Raising a lower bound one Pauli string at a time: 6 electrons in 4 orbitals of nitrous oxide

Nitrous oxide (N₂O, SMILES [N-]=[N+]=O, with its heavy atoms numbered from the left). Bond lengths in Å: N1–N2 1.10; N2–O 1.15. We keep 6 electrons in 4 localized RHF/cc-pVDZ orbitals, and freeze the other 16. Filled in the mean field: 1 = sp(O), 2 = π(N1–N2), 3 = p(O). Empty: 4 = π*(N1–N2–O).

With 3 up and 3 down electrons there are 16 determinants, which fit in 4 qubits. Qubits 1 and 2 say which orbital has no up electron, as 00, 10, 01 or 11 for orbitals 1 to 4, and qubits 3 and 4 say which has no down electron. In Pauli strings, with rounded coefficients in millihartree and without its constant or any very small terms, H is defined as the average of this sum and its image under the exchange of qubits 1 ↔ 3 and 2 ↔ 4:
−93 X1 + 685 Z1 − 20 X2 + 467 Z2 − 128 X1X2 + 93 X1Z2 − 128 Y1Y2 + 20 Z1X2 − 11 Z1Z2 + 23 X1X3 − 111 X1Z3 + 151 Z1Z3 + 10 X1X4 − 27 Z1X4 + 13 Z1Z4 + 65 X2X4 + 6 X2Z4 + 14 Z2Z4 + 2 X1X2X3 − 15 X1X2Z3 − 45 X1Z2X3 + 111 X1Z2Z3 + 5 Y1Y2X3 − 15 Y1Y2Z3 − 6 Z1X2X3 + 27 Z1X2Z3 − 18 Z1Z2X3 + 63 Z1Z2Z3 + 3 X1X2X4 + 5 X1X2Z4 − 6 X1Z2X4 + 53 Y1Y2X4 + 5 Y1Y2Z4 − 26 Z1X2X4 − 6 Z1X2Z4 + 19 Z1Z2Z4 + 12 X1X2X3X4 − 5 X1X2X3Z4 − 53 X1X2Z3X4 + 23 X1Z2X3Z4 − 2 Y1Y2X3Z4 + 10 X1Z2Z3X4 + 18 X1Z2Z3Z4 + 12 Y1Y2Y3Y4 − 3 Y1Y2Z3X4 + 65 Z1X2Z3X4 + 17 Z1Z2Z3Z4

E₀ is the lowest eigenvalue of this H. Its energy is linear in the moments, the expectation values of Pauli strings. As H is real, we can take the state to be real, so that strings with an odd number of Y's have moment zero. We also average the state over the exchange, so that a string and its image have the same moment. Minimizing ⟨H⟩ over all values of the moments that meet a chosen set of necessary conditions is a semidefinite program, and gives a lower bound (the moment or sum-of-squares hierarchy, or bootstrap).

The conditions that we impose are:
- Box bounds: every moment is within ±1.
- The square O†O has ⟨O†O⟩ ≥ 0 for every real combination O of the operators in a chosen basis, so that their moment matrix ⟨A†B⟩ is positive semidefinite. The basis can hold 1 and any string, times i if it has an odd number of Y's. Products follow from X² = Y² = Z² = 1, XY = iZ, YZ = iX and ZX = iY. A moment enters the program when it first appears in H or in a condition, so a larger basis can bring new unknowns. So we test a candidate on the known part of its matrix, leaving out the operators whose products with it are new moments.

This H is small enough to diagonalize, so we do that first. To make a trial state, we take the main kets of the exact lowest state, and optimize and round their amplitudes. This trial state, which we don't normalize, gives an upper bound. Its kets give the qubits in order, with Z = 1 on 0 and Z = −1 on 1.
ψ = 500|1111⟩ − 75|1010⟩ − 36|0101⟩ − 22|0110⟩ − 22|1001⟩ − 6|1101⟩ − 6|0111⟩ − 3|0000⟩
Its energy is U ≈ −1081.494, and its correlation energy, counted from its first ket, is 31. By the gap we mean U minus the lower bound, and by a gain or loss a rise or fall of the lower bound. We also use E₀ to judge our progress and decide when to stop.

We start with these operators in the basis:
Basis: 1, X1, Z1, X2, Z2, X3, Z3, X4, Z4
The bound is then −2004.

At each step we look for single operators or small groups that would rule out the current minimizer, and shortlist them, mainly by cheap estimates that use ψ. We try each candidate by solving again, and keep the one that raises the bound most per operator. Those that we show or work through are picked afterwards: the winner, and a sample that favours large gains and violations. Choices are made before rounding, and ties or very near ties are broken arbitrarily. Gains, losses and computed bounds follow from the rounded gaps, so a very small gain or loss shows as zero. Moments, matrix entries, weights and other diagnostics are each rounded from unrounded values, so they can disagree in the last digits, or show as zero when small. Numbers are computed in floating point unless they are called proved. Proved bounds are rounded outwards, and the windows between them come from the printed numbers, as do percentages. By the minimizer we mean the optimal moments, taken near their analytic centre if they aren't unique.

The dual solution is a certificate: it writes ⟨H⟩ as the bound plus nonnegative terms, such as weighted squares. A term's slack is its value in ψ, so the slacks add up to the gap and show where the bound, or ψ, falls short. In a tight certificate, an operator's square can therefore have a large weight only if the operator nearly annihilates ψ. A certificate's split into squares isn't unique, so squares that we quote in different places can come from different splits.

Step 1. The gap is 923. We try 50 candidates, and show 8.
Terms with most slack, taking at most one from each block: 128(1 − ⟨Y1Y2⟩) has 126; 111(1 + ⟨X1Z2Z3⟩) has 108.
(a) The minimizer has ⟨Y1Y2⟩ = 1 (0.02 in ψ; coefficient −128 in ⟨H⟩, counting every term with this moment), ⟨X1X2⟩ = 0.99 (0.02 in ψ; coefficient −128 in ⟨H⟩) and ⟨Z1Z2⟩ = 0.99. For O = Z1 − Z2 + iX1Y2,
⟨O†O⟩ = 3 − 2⟨Z1Z2⟩ − 2⟨Y1Y2⟩ − 2⟨X1X2⟩ = 3.00 − 1.98 − 2.00 − 1.98 = −2.96, against 1.0 in ψ.
Adding iX1Y2 would constrain ⟨Y1Y2⟩, whose box-bound term has slack 126. It gains 219.
(b) The minimizer has ⟨X1X2Z3⟩ = 1 (−0.01 in ψ; coefficient −15 in ⟨H⟩), ⟨Z1X2X3⟩ = 1 (0.09 in ψ; coefficient −6 in ⟨H⟩) and ⟨X2X4⟩ = −0.97 (−0.29 in ψ; coefficient 65 in ⟨H⟩). For O = X2 + X4 − X1Z3,
⟨O†O⟩ = 3 + 2⟨X2X4⟩ − 2⟨X1X2Z3⟩ − 2⟨Z1X2X3⟩ = 3.00 − 1.94 − 2.00 − 2.00 = −2.94, against 2.3 in ψ.
Adding X1Z3 would constrain ⟨X1Z2Z3⟩, ⟨Z1Z2X3⟩, ⟨X1X2Z3⟩ and ⟨Z1X2X3⟩, whose box-bound terms have slack 108 + 18 + 15 + 5 = 146. It gains 199.
Gains from other candidates: iZ1Y2 → 215; Z1X3 → 199; iZ1Y4 → 94; iX3Y4 → 219; iZ3Y4 → 215; iZ1Y2X3X4 → 49.
We keep iX1Y2. The new certificate has iX1Y2 in the square of Z2 − 0.95 Z1 − 0.56 iX1Y2 − 0.46 Z3 + …, with weight 121, and its cross terms with iX1Y2 supply all of the coefficient −128 of ⟨Y1Y2⟩ in ⟨H⟩.

Step 2. The gap is 704. We try 50 candidates, and show 14.
(a) The minimizer has ⟨X1X2X3⟩ = −1 (0.00 in ψ; coefficient 2 in ⟨H⟩) and ⟨X2X4⟩ = −0.99 (−0.29 in ψ; coefficient 65 in ⟨H⟩). For O = X2 + X4 + X1X2X3X4,
⟨O†O⟩ = 3 + 2⟨X2X4⟩ + 4⟨X1X2X3⟩ = 3.00 − 1.98 − 4.00 = −2.98, against 2.4 in ψ.
Adding X1X2X3X4 would constrain ⟨X1X2X3X4⟩, ⟨X1X2Z4⟩, ⟨X1X2X4⟩ and ⟨X1X2X3⟩, whose box-bound terms have slack 12 + 5 + 3 + 2 = 22. It gains 22.
(b) The minimizer has ⟨X1X2Z3⟩ = 1 (−0.01 in ψ; coefficient −15 in ⟨H⟩) and ⟨Z1X2X3⟩ = 1 (0.09 in ψ; coefficient −6 in ⟨H⟩). For O = X2 + X4 − X1Z3,
⟨O†O⟩ = 3 + 2⟨X2X4⟩ − 2⟨X1X2Z3⟩ − 2⟨Z1X2X3⟩ = 3.00 − 1.98 − 2.00 − 2.00 = −2.98, against 2.3 in ψ.
Adding X1Z3 would constrain ⟨X1Z2Z3⟩, ⟨Z1Z2X3⟩, ⟨X1X2Z3⟩ and ⟨Z1X2X3⟩, whose box-bound terms have slack 108 + 18 + 15 + 5 = 146. It gains 171.
Gains from other candidates: iY4 → 52; X1X2 → 56; iY1Z2 → 29; Z1X3 → 157; Z1X4, X2Z3 and iX1Y2Z4 → 211; iX2Y4 → 56; X1Z2Z3 → 148; Z1X2Z3 → 41; Z1X2X4 → 165; Z1X3Z4 → 150; X2Z3X4 → 146; iX1X2Z3Y4 → 44.
We keep X1Z3. To see why X1Z3 and X1 go together, note that X1Z3|1111⟩ = −X1|1111⟩. So this ket of ψ is annihilated by X1Z3 + X1. Its square averages to 0.028 in ψ, against 1.0 for X1Z3 alone. The new certificate has X1Z3 in the square of Z2 − 0.77 Z1 + 0.67 X1 + 0.66 X1Z3 + …, with weight 85, and its cross terms with X1Z3 supply all of the coefficient 111 of ⟨X1Z2Z3⟩ in ⟨H⟩.

Step 3. The gap is 533. We try 50 candidates, and show 9.
Terms with most slack: the square of Z2 − 0.9 Z1 − 0.6 iX1Y2 − 0.47 X2 + … with weight 86 has 57; 53(1 + ⟨Y1Y2X4⟩) has 53.
(a) The minimizer has ⟨Z1X2Z3⟩ = −1 (0.00 in ψ; coefficient 27 in ⟨H⟩), ⟨Y1Y2X4⟩ = −1 (0.00 in ψ; coefficient 53 in ⟨H⟩), ⟨Z1X2X4⟩ = 1 (0.29 in ψ; coefficient −26 in ⟨H⟩), ⟨X1Z2⟩ = 0.09 and ⟨Z1X4⟩ = 0.39. For O = Z1X4 − 0.7 X2 + 0.7 Z3 − 0.6 iX1Y2,
⟨O†O⟩ = 2.34 − 1.4⟨Z1X2X4⟩ + 1.4⟨Z1X2Z3⟩ + 1.2⟨Y1Y2X4⟩ − 0.98⟨Z1X4⟩ − 0.84⟨X1Z2⟩ = 2.34 − 1.40 − 1.40 − 1.20 − 0.38 − 0.08 = −2.12, against 1.9 in ψ.
Adding Z1X4 would bring in the new moment ⟨Z1Z2X4⟩, and constrain ⟨Y1Y2X4⟩, ⟨Z1X2Z3⟩ and ⟨Z1X2X4⟩, whose box-bound terms have slack 53 + 27 + 18 = 98. It gains 80.
(b) The minimizer has ⟨X1X2Z3X4⟩ = 1 (0.00 in ψ; coefficient −53 in ⟨H⟩), ⟨X2X4⟩ = −0.98 (−0.29 in ψ; coefficient 65 in ⟨H⟩) and ⟨X1Z3⟩ = 0.17. For O = Z1X2X4 − 0.8 X3 + 0.7 Z1,
⟨O†O⟩ = 2.13 − 1.6⟨X1X2Z3X4⟩ + 1.4⟨X2X4⟩ − 1.12⟨X1Z3⟩ = 2.13 − 1.60 − 1.37 − 0.19 = −1.03, against 1.7 in ψ.
Adding Z1X2X4 would constrain ⟨X1X2Z3X4⟩, ⟨Z1X2Z3X4⟩ and ⟨Z1X2X4⟩, whose box-bound terms have slack 53 + 46 + 18 = 117. It gains 151.
Gains from other candidates: X2X4 → 93; iX1Y3X4 and iX1Z2X3Y4 → 34; Z1X3X4 → 47; Z1X3Z4 → 31; X2X3X4 → 78; X2Z3X4 → 134; X1X2X3X4 → 22.
We keep Z1X2X4.

Step 4. The gap is 382. We try 50 candidates, and show 9.
Terms with most slack: the square of Z1 + 0.74 Z3 − 0.63 Z2 + 1.1 + … with weight 101 has 55; 53(1 + ⟨Y1Y2X4⟩) has 53.
(a) The minimizer has ⟨X1Z2X3⟩ = 1 (0.14 in ψ; coefficient −45 in ⟨H⟩) and ⟨Z1⟩ = −0.91. For O = Z1 − 0.7 iY1X3Z4 + 0.7,
⟨O†O⟩ = 1.98 − 1.4⟨X1Z2X3⟩ + 1.4⟨Z1⟩ = 1.98 − 1.40 − 1.27 = −0.69, against 0.40 in ψ.
Adding iY1X3Z4 would bring in the new moments ⟨X1Y2Y3⟩ and ⟨Y1Z2Y3⟩, and constrain ⟨X1Z2X3⟩, whose box-bound term has slack 39. It gains 37.
(b) The minimizer has ⟨Y1Y2Z3⟩ = 1 (−0.01 in ψ; coefficient −15 in ⟨H⟩), ⟨Y1Y2Z4⟩ = −1 (0.01 in ψ; coefficient 5 in ⟨H⟩) and ⟨Z1Z2⟩ = 0.74. For O = Y1Y2 − 0.9 Z3 + 0.9 Z4,
⟨O†O⟩ = 2.62 − 1.8⟨Y1Y2Z3⟩ + 1.8⟨Y1Y2Z4⟩ − 1.62⟨Z1Z2⟩ = 2.62 − 1.80 − 1.80 − 1.20 = −2.18, against 1.1 in ψ.
Adding Y1Y2 would constrain ⟨Y1Y2X4⟩, ⟨Y1Y2Z3⟩, ⟨X1Z2X4⟩, ⟨Y1Y2Z4⟩ and ⟨Y1Y2X3⟩, whose box-bound terms have slack 53 + 15 + 5 + 5 + 5 = 83. It gains 110.
Gains from other candidates: X1Z2 → 91; iY1Z2Z4 → 43; X1Z3Z4 → 29; iZ1Y3Z4 → 89; X1Z2X3X4 → 28; Y1Y2Z3Z4 → 54; Z1Z2Z3Z4 → 42.
We keep Y1Y2. Note that Y1Y2|1111⟩ = −iX1Y2|1111⟩. So this ket of ψ is annihilated by Y1Y2 + iX1Y2. Its square averages to 0.028 in ψ, against 1.0 for Y1Y2 alone. The new certificate has Y1Y2 in the square of Y1Y2 − 0.95 Z2 + 0.91 iX1Y2 + 0.43 X4 − 1.26 + …, with weight 62, and its cross terms with Y1Y2 supply all of the coefficient 53 of ⟨Y1Y2X4⟩ in ⟨H⟩.

In tables, O combines the new operators, and perhaps some already in the basis, so that its square has a negative average at the minimizer.

Step 5. The gap is 272.1. We try 50 candidates, and show 7.
The off-diagonal moments that lower the minimizer's energy most, relative to ψ, are ⟨X1X2Z3X4⟩ = 0.78 (0.00 in ψ; coefficient −53 in ⟨H⟩), ⟨X1Z2X3⟩ = 1 (0.14 in ψ; coefficient −45 in ⟨H⟩), ⟨X1Z2Z3⟩ = −0.31 (−0.02 in ψ; coefficient 111 in ⟨H⟩) and ⟨Z1X2Z3⟩ = −1 (0.00 in ψ; coefficient 27 in ⟨H⟩).
add | O | ⟨O†O⟩ | in ψ | gain
X1Z2Z3 | X1Z2Z3 + 0.7 X4 + 0.7 Y1Y2 + 0.6 X1Z3 | −2.1 | 1.2 | 61.1
Z1X2X3 | Z1X2X3 − 0.7 Y1Y2 − 0.6 X4 + 0.6 Z4 | −1.7 | 1.9 | 59.3
Z1Z2Z4 | Z3 + Z1Z2Z4 + 1 | −2.7 | 1.1 | 50.9
X1Z3Z4 | X1Z3Z4 + 0.8 Z2 + 0.8 X1Z3 | −1.3 | 0.76 | 25.1
Z2Z3Z4 | Z1 + Z2Z3Z4 + 1 | −2.7 | 1.1 | 45.8
X1X2X3X4 | X1X2X3X4 + 0.7 X1 + 0.7 X3 + 0.6 | −2.2 | 2.2 | 17.4
Z1Z2Z3X4 | Z1Z2Z3X4 − 0.9 Z1 + 0.9 Z2 | −2.3 | 1.1 | 68.7
We keep Z1Z2Z3X4. Note that Z1Z2Z3X4|1111⟩ = −X4|1111⟩. So this ket of ψ is annihilated by Z1Z2Z3X4 + X4. Its square averages to 0.10 in ψ, against 1.0 for Z1Z2Z3X4 alone. The new certificate has Z1Z2Z3X4 in the square of X4 + 0.93 Z1Z2Z3X4 + 0.61 Y1Y2 + 0.49 iX1Y2 + …, with weight 34, and its cross terms with Z1Z2Z3X4 supply −38 of the coefficient −53 of ⟨X1X2Z3X4⟩ in ⟨H⟩.

Step 6. The gap is 203.4. We try 50 candidates, and show 8.
Terms with most slack: 45(1 − ⟨X1Z2X3⟩) has 39; 17(1 + ⟨Z1Z2Z3Z4⟩) has 34.
(a) The minimizer has ⟨X1Z2Z3X4⟩ = −1 (−0.08 in ψ; coefficient 10 in ⟨H⟩) and ⟨X1Z2X3⟩ = 1 (0.14 in ψ; coefficient −45 in ⟨H⟩). For O = X1Z2X3Z4 − 0.7 Z2 + 0.7 Y1Y2,
⟨O†O⟩ = 1.98 − 1.4⟨X1Z2X3⟩ + 1.4⟨X1Z2Z3X4⟩ = 1.98 − 1.40 − 1.40 = −0.82, against 1.7 in ψ.
Adding X1Z2X3Z4 would bring in the new moment ⟨X1Z2Z4⟩, and constrain ⟨X1Z2X3⟩, ⟨X1Z2X3Z4⟩ and ⟨X1Z2Z3X4⟩, whose box-bound terms have slack 39 + 20 + 9 = 68. It gains 58.8.
(b) The minimizer has ⟨Z1Z2Z3Z4⟩ = −1 (1.00 in ψ), ⟨X1X2X3X4⟩ = −1 (0.01 in ψ; coefficient 12 in ⟨H⟩), ⟨Y1Y2Y3Y4⟩ = −1 (0.01 in ψ; coefficient 12 in ⟨H⟩) and ⟨X1X2X3Z4⟩ = 1. For O = iY4 + 0.9 X1X2X3Z4 − 0.9 Z1Z2Z3X4 − 0.5 X1Z2X3Z4,
⟨O†O⟩ = 2.87 + 1.8⟨X1X2X3X4⟩ + 1.8⟨Z1Z2Z3Z4⟩ − ⟨X1X2X3Z4⟩ + 1.62⟨Y1Y2Y3Y4⟩ = 2.87 − 1.80 − 1.80 − 1.00 − 1.62 = −3.35, against 4.7 in ψ.
Adding iY4, X1X2X3Z4 and X1Z2X3Z4 would bring in the new moments ⟨X1Y2Y3⟩, ⟨X1Y2Y4⟩ and ⟨X1Z2Z4⟩, and constrain ⟨X1Z2X3⟩, ⟨Z1Z2Z3Z4⟩, ⟨X1Z2X3Z4⟩, ⟨X1Z2Z3Z4⟩ and 6 more, whose box-bound terms have slack 39 + 34 + 20 + 18 + 46 = 157. They gain 149.5, and separately they gain 38.0, 45.6 and 58.8.
Gains from other candidates: X1X2 → 20.3; X1Z2Z3 → 29.9; X1X3Z4 → 56.4; X1Z3Z4 → 19.5; Z1Z3Z4 → 39.2; X1X2X3X4 → 18.4.
We keep X1Z2X3Z4. The new certificate has X1Z2X3Z4 in the square of Z3 − 0.62 Z4 + 0.6 Z1 + 0.58 X1Z2X3Z4 − 0.27 Z2 + …, with weight 43, and its cross terms with X1Z2X3Z4 supply all of the coefficient −45 of ⟨X1Z2X3⟩ in ⟨H⟩.

Step 7. The gap is 144.6. We try 50 candidates, and show 11.
(a) The minimizer has ⟨X1X2X3⟩ = −1 (0.00 in ψ; coefficient 2 in ⟨H⟩), ⟨X1X2Z4⟩ = −1 (0.01 in ψ; coefficient 5 in ⟨H⟩), ⟨X1Z2⟩ = −0.06 and ⟨X2X4⟩ = −0.41. For O = X1X2X3X4 + 0.7 X2 + 0.7 X4 − 0.5 iX1Y2,
⟨O†O⟩ = 2.23 + 2.8⟨X1X2X3⟩ + ⟨X1X2Z4⟩ + 0.98⟨X2X4⟩ + 0.7⟨X1Z2⟩ = 2.23 − 2.80 − 1.00 − 0.40 − 0.04 = −2.01, against 2.0 in ψ.
Adding X1X2X3X4 would bring in the new moments ⟨Y2Y4⟩ and ⟨X1X2Z3Z4⟩, and constrain ⟨X1X2X3X4⟩, ⟨X1X2Z4⟩, ⟨X1X2X4⟩ and ⟨X1X2X3⟩, whose box-bound terms have slack 12 + 5 + 3 + 2 = 22. It gains 17.8.
(b) The minimizer has ⟨Z1Z2Z3Z4⟩ = −1 (1.00 in ψ), ⟨Z1⟩ = −0.80 and ⟨Z1Z2Z4⟩ = −1. For O = Z1Z2Z4 + 0.9 Z3 + 0.9,
⟨O†O⟩ = 2.62 + 1.8⟨Z1Z2Z3Z4⟩ + 1.8⟨Z1Z2Z4⟩ + 1.62⟨Z1⟩ = 2.62 − 1.80 − 1.80 − 1.30 = −2.28, against 1.0 in ψ.
Adding Z1Z2Z4 would bring in the new moment ⟨Y2Y4⟩, and constrain ⟨Z1Z2Z3Z4⟩, ⟨X1Z2Z3Z4⟩, ⟨X1X2Z4⟩ and ⟨Z1Z2Z4⟩, whose box-bound terms have slack 34 + 18 + 5 + 0 = 57. It gains 51.5.
Gains from other candidates: iY4 → 43.6; Y1Y2Z3 → 8.3; Z1Z3Z4 → 31.7; X2Z3Z4 → 28.9; Z2X3X4 → 20.4; Z2Z3Z4 → 48.5; iY1Y2Z3Y4 → 21.1; iY1Z2Z3Z4 → 50.2; iZ1Z2Z3Y4 → 27.9.
We keep Z1Z2Z4. Note that Z1Z2Z4|1111⟩ = Z1|1111⟩. So this ket of ψ is annihilated by Z1Z2Z4 − Z1. Its square averages to 0.015 in ψ, against 1.0 for Z1Z2Z4 alone. The new certificate has Z1Z2Z4 in the square of Z1Z2Z4 − 0.71 Z1 + 0.67 X1 + 0.42 X3 + …, with weight 21, and its cross terms with Z1Z2Z4 supply all of the coefficient 18 of ⟨X1Z2Z3Z4⟩ in ⟨H⟩.

Step 8. The gap is 93.1. We try 50 candidates, and show 10.
Terms with most slack: the square of Z1 + 0.81 Z3 + 0.51 Z2 + 1.98 + … with weight 77 has 24; 12(1 + ⟨X1X2X3X4⟩) has 12; 12(1 + ⟨Y1Y2Y3Y4⟩) has 12.
(a) The minimizer has ⟨Z1Z2Z3Z4⟩ = 0.28 (1.00 in ψ), ⟨Z1Z2⟩ = 0.61 (0.94 in ψ), ⟨Z1⟩ = −0.79, ⟨Z2⟩ = −0.88, ⟨Z1Z2Z3⟩ = −0.82 and ⟨Z1Z2Z4⟩ = −0.69. For O = Z1Z2 + 0.9 Z3 + 0.9 Z1Z2Z4 + 0.6,
⟨O†O⟩ = 2.98 + 1.8⟨Z1Z2Z3⟩ + 1.8⟨Z2⟩ + 1.2⟨Z1Z2⟩ + 1.62⟨Z1Z2Z3Z4⟩ + 1.08⟨Z1⟩ + 1.08⟨Z1Z2Z4⟩ = 2.98 (diagonal) − 3.47 (cross terms) = −0.49, against 0.17 in ψ.
Adding Z1Z2 gains 32.0.
(b) The minimizer has ⟨X1X2X3⟩ = −1 (0.00 in ψ; coefficient 2 in ⟨H⟩) and ⟨X2X4⟩ = −0.36. For O = X1X2X3X4 + 0.8 X2 + 0.8 X4,
⟨O†O⟩ = 2.28 + 3.2⟨X1X2X3⟩ + 1.28⟨X2X4⟩ = 2.28 − 3.20 − 0.46 = −1.38, against 1.9 in ψ.
Adding X1X2X3X4 would bring in the new moment ⟨X1X2Z3Z4⟩, and constrain ⟨X1X2X3X4⟩, ⟨X1X2X4⟩ and ⟨X1X2X3⟩, whose box-bound terms have slack 12 + 3 + 2 = 17. It gains 17.1.
Gains from other candidates: iY4 → 19.1; X1X2 → 18.7; X1X2, Y1Y2Z4 and Z1Z2X3Z4 → 38.7; Z1Z3 → 19.5; Z1Z4 → 26.2; X1X2X3 → 21.2; iY1X2X3X4 → 5.6; Z1Z2X3Z4 → 9.0.
We keep Z1Z2. Note that Z1Z2|1111⟩ = −Z2|1111⟩. So this ket of ψ is annihilated by Z1Z2 + Z2. Its square averages to 0.028 in ψ, against 1.0 for Z1Z2 alone. The new certificate has Z1Z2 in the square of Z1Z2 + 0.88 Z2 + 0.24 Y1Y2 + 1.05 + …, with weight 80, and its cross terms with Z1Z2 supply −39 of the coefficient −128 of ⟨X1X2⟩ in ⟨H⟩.

Step 9. The gap is 61.1. We try 50 candidates, and show 7.
Terms with most slack: the square of Y1Y2 + 0.87 Z1Z2 + 0.83 Z2 + 0.76 Z1Z2Z4 + … with weight 30 has 13; 12(1 + ⟨X1X2X3X4⟩) has 12; 12(1 + ⟨Y1Y2Y3Y4⟩) has 12.
(a) The minimizer has ⟨X1X2X3X4⟩ = −1 (0.01 in ψ; coefficient 12 in ⟨H⟩), ⟨Y1Y2X3Z4⟩ = 1 (0.00 in ψ; coefficient −2 in ⟨H⟩), ⟨Z2⟩ = −0.92 and ⟨Z1Z2X4⟩ = 0.06. For O = Z1Z2Z4 − iY1Y2X3Y4 − 0.6 X4 + 0.6 Z1Z2,
⟨O†O⟩ = 2.72 + 2⟨X1X2X3X4⟩ + 1.2⟨Z2⟩ − 1.2⟨Y1Y2X3Z4⟩ − 0.72⟨Z1Z2X4⟩ = 2.72 − 2.00 − 1.10 − 1.20 − 0.04 = −1.62, against 1.6 in ψ.
Adding iY1Y2X3Y4 would bring in 5 new moments, and constrain ⟨X1X2X3X4⟩, ⟨Y1Y2Y3Y4⟩ and ⟨Y1Y2X3Z4⟩, whose box-bound terms have slack 12 + 12 + 2 = 26. It gains 23.8.
(b) The minimizer has ⟨X1X2X4⟩ = −1 (0.00 in ψ; coefficient 3 in ⟨H⟩), ⟨X1X2X3⟩ = −1 (0.00 in ψ; coefficient 2 in ⟨H⟩) and ⟨X1X4⟩ = −0.42. For O = X1X2X3X4 + 0.8 X1 + 0.8 X4,
⟨O†O⟩ = 2.28 + 1.6⟨X1X2X4⟩ + 1.6⟨X1X2X3⟩ + 1.28⟨X1X4⟩ = 2.28 − 1.60 − 1.60 − 0.54 = −1.46, against 2.2 in ψ.
Adding X1X2X3X4 would bring in the new moments ⟨Y1Y2X3X4⟩ and ⟨X1X2Z3Z4⟩, and constrain ⟨X1X2X3X4⟩, ⟨X1X2X4⟩ and ⟨X1X2X3⟩, whose box-bound terms have slack 12 + 3 + 2 = 17. It gains 16.5.
Gains from other candidates: X2X4 → 3.3; X1X2X3 → 18.0; X1X2X4 → 9.9; X2X3X4 → 18.2; X1X2X3Z4 → 20.3.
We keep iY1Y2X3Y4.

Step 10. The gap is 37.3. We try 50 candidates, and show 7.
Off the diagonal, the energy is lowered most by ⟨Y1Y2⟩ = 0.08 (0.02 in ψ; coefficient −128 in ⟨H⟩), ⟨X1X2⟩ = 0.07 (0.02 in ψ; coefficient −128 in ⟨H⟩), ⟨X1Z2⟩ = −0.04 (0.02 in ψ; coefficient 93 in ⟨H⟩) and ⟨X1X2X3Z4⟩ = 1 (0.00 in ψ; coefficient −5 in ⟨H⟩).
add | O | ⟨O†O⟩ | in ψ | gain
iY2 | iY2 − 0.7 X2 − 0.7 X1Z2X3Z4 | −0.71 | 0.65 | 11.4
X1X2 | X1X2 + 0.9 X4 + 0.9 Z1Z2Z3X4 | −2.1 | 1.1 | 12.8
Y1Y2Z3 | Y1Y2Z3 − 0.9 X4 − 0.9 Z1Z2Z3X4 | −2.1 | 1.1 | 10.4
iY1X3X4 | iY1X3X4 + 0.8 Z1 + 0.8 Z1X2X4 | −1.3 | 1.9 | 6.5
X1X2X3X4 | X1X2X3X4 + 0.7 X4 + 0.6 X1 + 0.6 X2 | −2.2 | 1.9 | 7.7
iY1Y2Y3X4 | iY1Y2Y3X4 + 0.6 X3 − 0.6 Z1Z2Z3X4 − 0.5 iY1Y2X3Y4 | −1.3 | 1.0 | 5.9
Z1Z2X3Z4 | Z1Z2X3Z4 + 0.6 Y1Y2 − 0.6 iY1Y2X3Y4 + 0.5 X3 | −1.3 | 1.0 | 9.8
We keep X1X2.

If a square averages to −v at the minimizer, forcing it up to zero should raise the bound by about kv²/2, where k is its stiffness. A new operator often gains more than that, since it allows other squares too. One extra solve gives the stiffness of every square: 1/k = gᵀ(∇²Φ)⁻¹g, where g is the gradient of that average with respect to the independent moments, and Φ = −μ Σ log det is the interior-point solver's barrier, summed over the blocks and scalar inequalities, at the central path's point with μ = gap/200. These estimates can be a poor guide, so we leave them out at steps where box bounds account for much of the gap.

Step 11. The gap is 24.45. We try 50 candidates, and show 9.
Terms with most slack: the square of Z1Z2Z4 + 0.97 Z2 + 0.92 Z1Z2 + 0.89 X1 + … with weight 22 has 10; 5.0(1 − ⟨X1X2X3Z4⟩) has 5.
Off the diagonal, the energy is lowered most by ⟨X1X2⟩ = 0.07 (0.02 in ψ; coefficient −128 in ⟨H⟩), ⟨X1Z2⟩ = −0.04 (0.02 in ψ; coefficient 93 in ⟨H⟩), ⟨X1X2X3Z4⟩ = 1 (0.00 in ψ; coefficient −5 in ⟨H⟩) and ⟨Y1Y2X4⟩ = −0.09 (0.00 in ψ; coefficient 53 in ⟨H⟩).
add | lowest eigenvector of the enlarged matrix | eigenvalue −v | eigenvector's square in ψ | k | kv²/2 | gain
Z2Z4 | 0.6 Z2Z4 + 0.5 X1 + 0.4 X1Z3 + 0.3 Z1Z2Z4 + … | −0.24 | 0.067 | 110 | 3.2 | 8.53
X1Z2X3 | 0.7 X1Z2X3 − 0.5 X4 + 0.4 X1Z2X3Z4 + 0.2 X1Z3 + … | −0.55 | 0.36 | 180 | 27 | 8.63
Y1Y2X3 | 0.6 Z1Z2Z4 + 0.6 Y1Y2X3 − 0.4 Z1X2X4 − 0.2 Z1 + … | −0.77 | 0.59 | 99 | 29 | 6.54
X1X3Z4 | 0.7 X1X3Z4 − 0.5 X2 + 0.5 X1Z2X3Z4 + 0.2 X1 + … | −0.46 | 0.29 | 270 | 29 | 8.46
iY1X3X4 | 0.8 Z1Z2 − 0.5 iY1X3X4 + 0.2 Z1 + 0.2 Z1Z2Z4 + … | −0.51 | 0.29 | 220 | 29 | 5.05
Y1X3Y4 | 0.6 Y1X3Y4 + 0.6 Z1Z2Z4 − 0.4 Z1X2X4 − 0.3 Z1 + … | −0.71 | 0.57 | 84 | 21 | 4.25
iX2Y3Z4 | 0.7 X1Z3 − 0.5 iX2Y3Z4 + 0.4 X1 − 0.2 X4 + … | −0.42 | 0.35 | 310 | 27 | 5.31
Z2X3Z4 | 0.6 iX1Y2 − 0.6 Z2X3Z4 + 0.3 X3 + 0.2 Y1Y2 + … | −0.66 | 0.10 | 200 | 44 | 9.80
iY1Z2X3X4 | 0.7 Z1 − 0.5 iY1Z2X3X4 + 0.2 Z1Z2 + 0.2 + … | −0.54 | 0.31 | 200 | 29 | 5.30
We keep Z2X3Z4. The new certificate has Z2X3Z4 in the square of Z1Z2 + 0.85 Z2 + 0.53 Z1 + 0.36 Z2X3Z4 + …, with weight 56.

Step 12. The gap is 14.65. We try 50 candidates, and show 8.
Off the diagonal, the energy is lowered most by ⟨X1Z3⟩ = 0.10 (0.02 in ψ; coefficient −111 in ⟨H⟩), ⟨X1Z2Z3⟩ = −0.09 (−0.02 in ψ; coefficient 111 in ⟨H⟩) and ⟨Y1Y2X4⟩ = −0.09 (0.00 in ψ; coefficient 53 in ⟨H⟩).
add | eigenvector | −v | in ψ | k | kv²/2 | gain
iY2 | 0.6 X2 − 0.6 iY2 − 0.4 Z1Z2 + 0.3 X3 + … | −0.12 | 0.027 | 450 | 3.2 | 5.14
Z1Z4 | 0.5 Z1Z4 + 0.4 Z1 + 0.4 Z4 + 0.3 + … | −0.064 | 0.031 | 1100 | 2.3 | 6.50
Z2Z3 | 0.5 Z2Z3 + 0.5 Z3 − 0.4 Y1Y2 + 0.3 Z2 + … | −0.065 | 0.019 | 1900 | 4.0 | 5.73
Z2Z4 | 0.6 Z1Z2Z4 + 0.6 Z2Z4 + 0.3 Z1Z2 + 0.2 X1Z2X3Z4 + … | −0.073 | 0.046 | 1100 | 2.9 | 7.23
X3Z4 | 0.6 X3Z4 − 0.5 Y1Y2 + 0.3 Z2X3Z4 − 0.2 iX1Y2 + … | −0.11 | 0.065 | 52 | 0.31 | 0.81
X1X2X4, iX1X2Y4, X1Z2Z4 | 0.5 X1X2X4 + 0.4 X3 − 0.4 iX1X2Y4 − 0.3 Z2X3Z4 + … | −0.28 | 0.057 | 160 | 6.3 | 10.69
iY2Z3X4 | 0.5 iY2Z3X4 + 0.5 Z1Z2 + 0.4 Z1Z2Z4 − 0.3 Z1X2X4 + … | −0.11 | 0.045 | 360 | 2.2 | 3.72
iX1Y2X3X4 | 0.5 iY1Y2X3Y4 + 0.5 iX1Y2X3X4 + 0.4 Z2 − 0.3 Z1Z2Z4 + … | −0.30 | 0.011 | 62 | 2.8 | 2.56
We keep Z2Z4.

Step 13. The gap is 7.42. We try 51 candidates, and show 8.
Terms with most slack: the square of Z2 + 0.6 Z1Z2 + 0.38 Z1 + 0.6 + … with weight 84 has 2.6.
add | eigenvector | −v | in ψ | k | kv²/2 | gain
Z1X4 | 0.6 Z1X4 − 0.4 Z2 + 0.4 X4 + 0.3 Z3 + … | −0.24 | 0.060 | 64 | 1.8 | 3.90
X2Z3 | 0.6 X2Z3 + 0.5 X2 + 0.3 X1Z2X3Z4 + 0.3 Z1 + … | −0.22 | 0.10 | 22 | 0.53 | 3.24
Y2Y4 | 0.5 Z1X2X4 − 0.5 Y2Y4 + 0.4 Z2Z4 − 0.3 Z1Z2Z4 + … | −0.18 | 0.008 | 50 | 0.81 | 1.35
Z2X4 | 0.5 Z2X4 + 0.5 X4 − 0.5 Z1Z2 − 0.3 Z1 + … | −0.13 | 0.016 | 450 | 3.8 | 4.58
iX1Y2Y3Y4 | 0.6 iX1Y2Y3Y4 − 0.6 iY1Y2X3Y4 − 0.4 X4 − 0.3 Z1Z2Z3X4 + … | −0.32 | 0.12 | 11 | 0.56 | 1.34
X1Z2Z3X4 | 0.4 X1X2 − 0.3 Z2 + 0.3 X1Z2Z3X4 + 0.4 + … | −0.10 | 0.036 | 530 | 2.7 | 3.84
X1Z2Z3Z4 | 0.5 X1Z2Z3Z4 − 0.5 X1Z3 + 0.4 X1X2 + 0.3 Z4 + … | −0.051 | 0.043 | 990 | 1.3 | 1.50
Y1X2X3Y4 | 0.5 iY1Y2X3Y4 − 0.5 Y1X2X3Y4 + 0.4 Z1Z2Z3X4 + 0.4 X4 + … | −0.29 | 0.022 | 25 | 1.1 | 2.76
We keep Z2X4. The new certificate has Z2X4 in the square of Z1Z2 + 0.79 Z3 + 0.77 Z2Z4 − 0.68 Z2X4 + …, with weight 26.

Step 14. The gap is 2.841. We try 50 candidates, and show 6.
Terms with most slack: the square of Z1 − 0.66 Z2Z4 − 0.64 Z1Z2Z4 − 0.57 Z4 + … with weight 50 has 1.2.
add | eigenvector | −v | in ψ | k | kv²/2 | gain
Z3X4 | 0.6 Z3X4 + 0.3 Z1 − 0.3 X3 − 0.3 X1 + … | −0.052 | 0.019 | 270 | 0.37 | 1.001
iZ1Y2X4 | 0.5 iZ1Y2X4 − 0.5 Z1X2X4 − 0.3 Z2Z4 + 0.2 Z4 + … | −0.072 | 0.0047 | 190 | 0.49 | 1.371
iZ2Y3Z4 | 0.6 iZ2Y3Z4 + 0.5 X1X2 − 0.4 iX1Y2 − 0.3 Z2X3Z4 + … | −0.10 | 0.021 | 13 | 0.065 | 0.245
iX1Y2Y3Y4 | 0.5 iX1Y2Y3Y4 − 0.5 iY1Y2X3Y4 − 0.4 X4 − 0.3 Z1 + … | −0.16 | 0.029 | 14 | 0.18 | 0.450
Y1X2X3Y4 | 0.5 Y1X2X3Y4 − 0.5 iY1Y2X3Y4 − 0.5 Z1Z2Z3X4 + 0.3 Z2X4 + … | −0.15 | 0.008 | 11 | 0.12 | 1.111
iZ1Y2Z3X4 | 0.5 iZ1Y2Z3X4 + 0.4 Z1X2X4 + 0.3 Z2Z4 + 0.3 Y1Y2 + … | −0.071 | 0.0054 | 260 | 0.66 | 1.383
We keep iZ1Y2Z3X4.

Steps 15 to 18, showing only what we keep:
step | gap | add | O | ⟨O†O⟩ | in ψ | gain
15 | 1.458 | Y1X2X3Y4 | Y1X2X3Y4 − Z1Z2Z3X4 + 0.9 Z2X4 − 0.8 iY1Y2X3Y4 | −0.44 | 0.14 | 0.935
16 | 0.523 | X1X2X3Z4 | (no short one found with round coefficients and a sizeable violation) | – | – | 0.257
17 | 0.266 | Y2X3Y4 | (no short one found with round coefficients and a sizeable violation) | – | – | 0.114
18 | 0.152 | X3X4 | (no short one found with round coefficients and a sizeable violation) | – | – | 0.061

With 18 operators added, the bound is −1081.585 and the gap is 0.091. We stop here, because little is left to gain in this way.

Putting every allowed operator into the basis would leave a gap of 0.056.

To see which of the first 17 choices still matter, we take each out of the final basis in turn:
operators | gain when added | loss if removed now
iX1Y2 | 219 | 0.566
X1Z3 | 171 | 33.8
Z1X2X4 | 151 | 2.651
Y1Y2 | 110 | 4.46
Z1Z2Z3X4 | 68.7 | 1.330
X1Z2X3Z4 | 58.8 | 10.13
Z1Z2Z4 | 51.5 | 36.1
Z1Z2 | 32.0 | 3.88
iY1Y2X3Y4 | 23.8 | 4.34
X1X2 | 12.8 | 2.831
Z2X3Z4 | 9.80 | 0.711
Z2Z4 | 7.23 | 0.809
Z2X4 | 4.58 | 1.479
iZ1Y2Z3X4 | 1.383 | 0.735
Y1X2X3Y4 | 0.935 | 0.669
X1X2X3Z4 | 0.257 | 0.221
Y2X3Y4 | 0.114 | 0.095

The sum-of-squares certificate for the conditions that we chose, rounded to rational numbers and verified in exact arithmetic, proves E₀ ≥ −1081.585. These are some of its main squares:
weight | operator | slack
124 | Z1 + 0.65 Z3 + 0.31 Z1Z2 + 0.95 + … | 0.031
112 | Z2 + 0.43 X1 + 0.43 X1Z3 + 0.4 Z1Z2 + … | 0.007
85 | Z2Z4 + 0.6 Z1Z2Z4 + 0.56 Z1Z2 + 0.54 Y1Y2 + … | 0.018
44 | Z4 + 0.73 iX1Y2 − 0.53 Z1Z2Z4 + 0.59 + … | 0.017
17 | iZ1Y2Z3X4 − 0.88 Z1Z2 − 0.84 Z1Z2Z4 + 0.77 Z1X2X4 + … | 0.009
6.9 | X1 + 0.99 X1Z3 + 0.68 Z2X4 + 0.68 X4 + … | 0.004

With the trial state, we have proved −1081.585 ≤ E₀ ≤ −1081.494, a window of 0.091, or 0.29% of ψ's correlation energy. Our earlier diagonalization gave E₀ ≈ −1081.550, so the lower bound is off by 0.035 and the upper by 0.056.